Anticommutation bounds for Ising bonds with mixed axes in a field on a 14-site fragment of the simple cubic lattice

With Pauli matrices X, Y, Z on 14 sites, H is the sum of
−XᵢXⱼ on i–j = 1–2, 2–10, 3–8, 5–10, 7–12, 10–14, 13–14
−3ZᵢZⱼ on i–j = 1–5, 3–4, 4–5, 5–6, 5–13, 6–7, 9–10, 10–11
−YᵢYⱼ on i–j = 4–9, 6–11, 8–9, 11–12
−Zᵢ on every site
Bound its lowest eigenvalue E₀.

Bounds, including those on the stars' eigenvalues, are rounded outwards (lower ones down, upper ones up). Percentages come from the printed bounds.

The 33 terms alone give E₀ ≥ −25×1 − 8×3 = −49. If strings P anticommute in pairs, (Σ cP)² = Σ c². Split H into such groups, and add up their minima:
  −X₁X₂ − 3Z₁Z₅ ≥ −√10
  −X₂X₁₀ − 3Z₁₀Z₁₁ ≥ −√10
  −X₃X₈ − 3Z₃Z₄ ≥ −√10
  −X₅X₁₀ − 3Z₅Z₆ ≥ −√10
  −X₇X₁₂ − Y₁₁Y₁₂ − Z₁₂ ≥ −√3
  −X₁₀X₁₄ − Z₁₄ ≥ −√2
  −X₁₃X₁₄ − 3Z₅Z₁₃ ≥ −√10
  −3Z₄Z₅ − Y₄Y₉ ≥ −√10
  −3Z₆Z₇ − Y₆Y₁₁ ≥ −√10
  −3Z₉Z₁₀ − Y₈Y₉ ≥ −√10
  the 12 terms left, one by one, ≥ −12
So E₀ ≥ −8×√10 − √3 − √2 − 12×1 ≥ −40.445.

Halving some terms between two groups does better:
  −0.5X₁X₂ − 3Z₁Z₅ ≥ −√9.25
  −0.5X₁X₂ − Z₁ ≥ −√1.25
  −0.5X₂X₁₀ − 3Z₉Z₁₀ ≥ −√9.25
  −0.5X₂X₁₀ − Z₂ ≥ −√1.25
  −0.5X₃X₈ − 0.5Y₈Y₉ − Z₈ ≥ −√1.5
  −0.5X₃X₈ − Z₃ ≥ −√1.25
  −0.5X₅X₁₀ − 3Z₄Z₅ ≥ −√9.25
  −0.5X₅X₁₀ − 3Z₅Z₆ ≥ −√9.25
  −0.5X₇X₁₂ − 3Z₆Z₇ ≥ −√9.25
  −0.5X₇X₁₂ − 0.5Y₁₁Y₁₂ − Z₁₂ ≥ −√1.5
  −0.5X₁₀X₁₄ − Z₁₀ ≥ −√1.25
  −0.5X₁₀X₁₄ − Z₁₄ ≥ −√1.25
  −0.5X₁₃X₁₄ − 3Z₅Z₁₃ ≥ −√9.25
  −0.5X₁₃X₁₄ − Z₁₃ ≥ −√1.25
  −3Z₃Z₄ − 0.5Y₄Y₉ ≥ −√9.25
  −3Z₁₀Z₁₁ − 0.5Y₆Y₁₁ ≥ −√9.25
  −0.5Y₄Y₉ − Z₄ ≥ −√1.25
  −0.5Y₆Y₁₁ − Z₆ ≥ −√1.25
  −0.5Y₈Y₉ − Z₉ ≥ −√1.25
  −0.5Y₁₁Y₁₂ − Z₁₁ ≥ −√1.25
  −Z₅ ≥ −1
  −Z₇ ≥ −1
So E₀ ≥ −8×√9.25 − 10×√1.25 − 2×√1.5 − 2×1 ≥ −39.961.

Or split H into stars, each with the field on a site and half of each of its bonds. Their lowest eigenvalues are at least −2.55 for {1,3,7,13}, −1.415 for {2,14}, −4.032 for {4,6}, −7.018 for {5}, −1.225 for {8,12}, −2.693 for {9,11} and −4.273 for {10}, so E₀ ≥ −40.221.

From above, take a stabilizer state with Z₁ = Z₂ = Z₃ = Z₄ = Z₅ = Z₆ = Z₇ = Z₈ = Z₉ = Z₁₀ = Z₁₁ = Z₁₂ = Z₁₃ = Z₁₄ = +1. Then Z₁Z₅ = Z₁·Z₅ = +1, Z₃Z₄ = Z₃·Z₄ = +1, Z₄Z₅ = Z₄·Z₅ = +1, Z₅Z₆ = Z₅·Z₆ = +1, Z₅Z₁₃ = Z₅·Z₁₃ = +1, Z₆Z₇ = Z₆·Z₇ = +1, Z₉Z₁₀ = Z₉·Z₁₀ = +1 and Z₁₀Z₁₁ = Z₁₀·Z₁₁ = +1. The other 11 terms average 0, as each anticommutes with one of these (X₁X₂ with Z₁, X₂X₁₀ with Z₂, X₃X₈ with Z₃, X₅X₁₀ with Z₅, X₇X₁₂ with Z₇, X₁₀X₁₄ with Z₁₀, X₁₃X₁₄ with Z₁₃, Y₄Y₉ with Z₄, …). So E₀ ≤ −8×3 − 14×1 = −38.

A Lanczos vector on 16,384 states certifies E₀ ≤ −38.84136. Relative to that upper bound, the groups are 2.9% off, the stars 3.6% and the stabilizer state 2.2%. A moment bound minimizes ⟨H⟩ requiring only ⟨O†O⟩ ≥ 0, for O in the span of 1 and:
  the 42 single Paulis (79 moments after symmetry): E₀ ≥ −40.902, 5.3% off
  the 33 terms, knowing only which anticommute (Lovász): E₀ ≥ −39.459, 1.6% off
  the terms, with their true products (199 moments): E₀ ≥ −39.218, 0.97% off
  + all strings on a site or bond (862 moments, 0.8 s): E₀ ≥ −38.8418, 0.0011% off
  + products of touching terms (1348 moments, 2 s): E₀ ≥ −38.8414, <0.001% off

Uncertified means of each type of term:
term | Lovász | last relaxation | a ground state
XX | 0.257 | 0.158 | 0.158
ZZ | 0.966 | 0.977 | 0.977
YY | 0.264 | 0.145 | 0.145
Z | 0.958 | 0.979 | 0.979